The two lowest ¹D levels of Ar¹⁴⁺, by Lehmann's method

Ar¹⁴⁺ has four electrons around a clamped point nucleus of charge Z = 18. In the continuum, H = Σᵢ(pᵢ²/2 − 18/rᵢ) + Σᵢ<ⱼ 1/rᵢⱼ hartree. The sector ¹D has spin 0, L = 2 and even parity, with multiplets at E₁ ≤ E₂ ≤ …. Enclose E₁ and E₂.

Bounds and ranges are rounded outwards (lower ends down, upper ends up), with c and η rounded up. Gaps and the last table's ranges come from the printed numbers.

For a large nuclear charge Z, first-order perturbation theory gives:
order as Z → ∞ | configuration | energy | at Z = 18
1 | 1s²2p² | −(5/4)Z² + 1.7472Z | −373.55
2 | 96.8% 1s²2s3d and 3.2% 1s²2p3p | −(85/72)Z² + 1.3536Z | −358.14
3 | 96.8% 1s²2p3p and 3.2% 1s²2s3d | −(85/72)Z² + 1.4139Z | −357.05

Lehmann's method needs a proved count of the ¹D levels below some ρ. Bazley's inequality 1/r₁₂ ≥ P(P r₁₂ P)⁻¹P gives solvable Hamiltonians below H, where P projects on pairs from a set of hydrogenic and compact Slater-type orbitals. All omitted orbitals of each l are lowered to the first of them (marked ≥) and feel no repulsion, so the lowest state that uses one is infinitely degenerate, and caps every bound.
orbitals | states | cap (core + omitted orbitals) | E₁ ≥ | E₂ ≥ | E₃ ≥
no repulsion | – | – | −405 | −382.5 | −382.5
1s–2s, 2p–3p, 3d | 76 | ²S + ≥4d at −360.266 | −379.688 | −363.187 | −362.355
1s–2s, 2p–4p, 3d + 5 compact | 1756 | ²S + ≥4d at −357.359 | −376.221 | −360.263 | −359.172
1s–2s, 2p–4p, 3d + 9 compact | 6978 | ²S + ≥4d at −357.087 | −375.698 | −359.963 | −358.774
1s–2s, 2p–4p, 3d + 14 compact | 21714 | ²S + ≥4d at −356.901 | −375.420 | −359.736 | −358.553
1s–2s, 2p–5p, 3d + 14 compact | 27093 | ²S + ≥4d at −356.901 | −375.404 | −359.735 | −358.506
1s–2s, 2p–7p, 3d + 14 compact | 40902 | ²S + ≥4d at −356.901 | −375.390 | −359.734 | −358.474

From above, 500 Gaussians exp(−Σ aᵢⱼ rᵢ·rⱼ) times (uₓ + iu_y)(vₓ + iv_y), with u and v linear in the rᵢ, projected on ¹D, give E₁ ≤ −374.86487 and E₂ ≤ −359.030. E₁ and E₂ are at least 15 apart; E₂ and E₃ are at least 0.55 apart. So exactly two levels lie below ρ = −358.474.

If (H − x)(H − ρ)/(H + c) is negative on a j-dimensional trial space, with H + c > 0, at least j levels lie between x and ρ. For normalized Ritz vectors ψᵢ with values Uᵢ, the inverse is needed only on Rᵢ = (H − Uᵢ)ψᵢ, and only from above (Goerisch). Split H into kinetic and potential energy, T + V. In this sector H ≥ −375.39, so a dilation gives 0.82T + V ≥ −375.39/0.82. Hence H + c ≥ 0.18(T + 40) for c = 465 ≥ 0.18 × 40 + 375.39/0.82. Heat kernels then give a matrix η ≥ ⟨Rᵢ,(T + 40)⁻¹Rⱼ⟩. As (ρ + c)/0.18 ≤ 592, level i loses about 592ηᵢᵢ/(ρ − Uᵢ) while that is well below the spacings. Otherwise a higher vector's loss can drag down the levels beneath it. The proved bounds solve the whole 2×2 problem, in ball arithmetic.
15 Gaussians (2.3 s): U = −373.759, −357.882. The last isn't below ρ, so this count gives no lower bound.
50 Gaussians (12 s):
  U₁ = −374.792, ‖R₁‖² = 7790, η₁₁ = 0.0600, proved E₁ ≥ −418.5
  U₂ = −358.902, ‖R₂‖² = 10700, η₂₂ = 0.0983, proved E₂ ≥ −377.0
180 Gaussians (120 s):
  U₁ = −374.861, ‖R₁‖² = 2330, loss ≈ 592 × 0.00341/16.4 = 0.12, proved E₁ ≥ −374.985
  U₂ = −359.025, ‖R₂‖² = 2570, loss ≈ 592 × 0.00491/0.551 = 5.3, proved E₂ ≥ −364.05
500 Gaussians (980 s):
  U₁ = −374.86487, ‖R₁‖² = 619, loss ≈ 592 × 2.19×10⁻⁴/16.4 = 0.0079, proved E₁ ≥ −374.87279
  U₂ = −359.030, ‖R₂‖² = 717, loss ≈ 592 × 3.00×10⁻⁴/0.556 = 0.32, proved E₂ ≥ −359.349

Lower bounds with 500 Gaussians, and gaps relative to binding energies of about 28.4 and 12.5:
method | E₁ | E₂
comparison Hamiltonian | −375.390 (1.8%) | −359.734 (5.6%)
Lehmann without the weight 1/(H + c) | −1648 (4500%) | −412.7 (429%)
one vector, ρ = the next comparison level | −374.87334 (0.030%) | −359.349 (2.6%)
one vector, ρ = the bound just proved for the level above | −374.87316 (0.029%) | −359.349 (2.6%)
both vectors together | −374.87279 (0.028%) | −359.349 (2.6%)
For E₁, moving ρ from −359.734 to −358.474 by including the higher vector narrows the gap by a factor of 1.1.

The ¹D continuum starts at the lowest ²S level of Ar¹⁵⁺, which a separate calculation puts in [−346.4991, −346.4987]. The best enclosures follow, with each binding energy also written as 112.5/ν². The last two columns are the trial states', and uncertified.
i | Eᵢ | Eᵢ − E₁ | binding | ν | ⟨Σrᵢ⟩ | repulsion
1 | [−374.87279, −374.86487] | 0 | [28.3657, 28.3741] | [1.99120, 1.99150] | 0.802 | 28.80
2 | [−359.349, −359.030] | [15.51, 15.85] | [12.53, 12.86] | [2.957, 2.997] | 1.23 | 22.57